Magnetization steps of spins 1/2 on a 10-site fragment of the face-centred cubic lattice

All 10 sites have spin s = 1/2. H = Σ J Sᵢ·Sⱼ over 13 bonds:
J = 1 on 1–3, 1–4, 2–4, 3–4, 4–5, 4–6, 5–6, 5–7, 6–7, 7–8, 7–9, 7–10, 8–10
Bound the lowest energy E(S) of each total spin. With M the total Sᶻ, which M are provably the ground state's in H − hM?

Bounds on E(S) are rounded outwards (lower ones down, upper ones up), and the largest ε is rounded up. Gaps, steps and percentages come from the printed numbers.

The polarized state has E(5) = 13×0.25 = 3.25. A magnon Σ uᵢS⁻ᵢ lowers this by ε if εuᵢ = Σⱼ J sⱼ(uᵢ − uⱼ). Here Σⱼ J sⱼ is 1 on {1,3,8,10}, 0.5 on {2,9}, 2.5 on {4,7} and 1.5 on {5,6}, which leads to ε(ε − 1/2)²(ε − 3/2)²(ε − 2)(ε² − 3ε + 1/2)(ε² − 4ε + 5/2) = 0. The largest ε is the top root of ε² − 4ε + 5/2, just under 3.2248. Magnons are bosons whose hard cores and SᶻSᶻ repulsion (J > 0) only raise the energy, so E(5 − k) ≥ 3.25 − 3.2248k, and ε is the saturation field.

For S = 3, split H − (15/11)M into solvable pieces, whose minima add up to a lower bound. S(A) sums the spins on the sites A, and a ⊗ b → c gives the sizes of two spins and of their sum. M′ is a piece's own M:
  (9/11) S₁·S₃ − (9/11)M′ is least at 1/2 ⊗ 1/2 → 0: (9/11)×(−3/4) − (9/11)×0 = −27/44; likewise S₈·S₁₀
  (3/11) S₅·S₆ − (3/11)M′ is least at 1/2 ⊗ 1/2 → 0: (3/11)×(−3/4) − (3/11)×0 = −9/44
  (2/11) S₄·S(1,2) − (3/11)M′ is least at 1/2 ⊗ 1 → 1/2: (2/11)×(−1) − (3/11)×(1/2) = −7/22; likewise S₄·S(2,3), S₇·S(8,9) and S₇·S(9,10)
  (7/11) S₄·S(1,2,3,5,6) is least at 1/2 ⊗ 5/2 → 2: (7/11)×(−7/4) = −49/44; likewise S₇·S(5,6,8,9,10)
  (1/11) S(1,3,4)² − (3/11)M′ is least at spin 1/2: (1/11)×(3/4) − (3/11)×(1/2) = −3/44; likewise S(7,8,10)²
  (2/11) S(4,5,6)² − (6/11)M′ is least at spin 1/2: (2/11)×(3/4) − (6/11)×(1/2) = −3/22; likewise S(5,6,7)²
Bonds in several pieces get their full J: 9/11 + 2/11 = 1 on 1–3; 7/11 + 2×2/11 = 1 on 1–4, 2–4; 7/11 + 4/11 = 1 on 4–5; 2×4/11 + 3/11 = 1 on 5–6 (and bonds equivalent by symmetry). The pieces' fields total 9/11 + 2×3/11 = 15/11 on 1, 3, 8, 10; 2×3/11 = 6/11 on 2, 9; 6/11 + 3×3/11 = 15/11 on 4, 7; 2×6/11 + 3/11 = 15/11 on 5, 6. The field missing on single spins costs at most 2×(9/11)×(1/2) = 9/11. Subtract the squares' s(s+1) terms, 27/22. The sum is −2×27/44 − 9/44 − 4×7/22 − 2×49/44 − 2×3/44 − 2×3/22 − 9/11 − 27/22 = −325/44, so at M = S, E(S) ≥ −325/44 + (15/11)S.

A moment bound minimizes ⟨H⟩ requiring only ⟨O†O⟩ ≥ 0 for spin polynomials O of a given degree (at degree 3, scalars and vectors on connected sites), and that S² acts as S(S+1) in the moments used. From degree 2 it also uses two facts about a sector's lowest state: ⟨[H, Sᵢ·Sⱼ×Sₖ]⟩ = 0, and ⟨[O, [H, O]]⟩ ≥ 0 for O = Σ c Sᵢ·Sⱼ. At S = 3 the sizes are 14 (<0.1 s), 123 (<0.1 s) and 218 (0.1 s) moments. Certified bounds on E(S), with the pieces retuned for each S:
S | multiplets | magnons ≥ | pieces ≥ | degree 1 ≥ | degree 2 ≥ | degree 3 ≥ | trial ≤
4 | 9 | 0.025 | −0.150 | −5.746 | 0.025 | 0.025 | 0.026
3 | 35 | −3.200 | −3.296 | −6.001 | −2.717 | −2.716 | −2.715
2 | 75 | −6.425 | −4.084 | −5.829 | −3.227 | −3.201 | −3.198
1 | 90 | −9.650 | −4.250 | −5.343 | −3.702 | −3.702 | −3.701
0 | 42 | −12.874 | −4.250 | −4.591 | −3.751 | −3.751 | −3.749

Relative to the spectrum's width, about 3.25 + 3.749 = 6.999, the worst gaps to the trial energies are 130% for magnons (at S = 0), 13% for pieces (at S = 2), 82% for degree 1 (at S = 4), 0.41% for degree 2 (at S = 2) and 0.043% for degree 3.

M = S is lowest wherever its trial energy − hS is below the lower bound − hS′ of every other spin S′. That proves these steps below saturation, with their ends rounded inwards:
  M = 0 between h = 0 and −3.702 + 3.749 = 0.047
  M = 1 between h = −3.701 + 3.751 = 0.05 and (−2.716 + 3.701)/2 ≈ 0.492
  M = 3 between h = (−2.715 + 3.702)/2 ≈ 0.494 and 0.025 + 2.715 = 2.74
  M = 4 between h = 0.026 + 2.716 = 2.742 and 3.25 − 0.026 = 3.224
The widest of these, at 3/5 of the full M, spans 70% of the saturation field. With the upper and lower bounds swapped, the same test shows that S = 2 is never lowest at any h ≥ 0.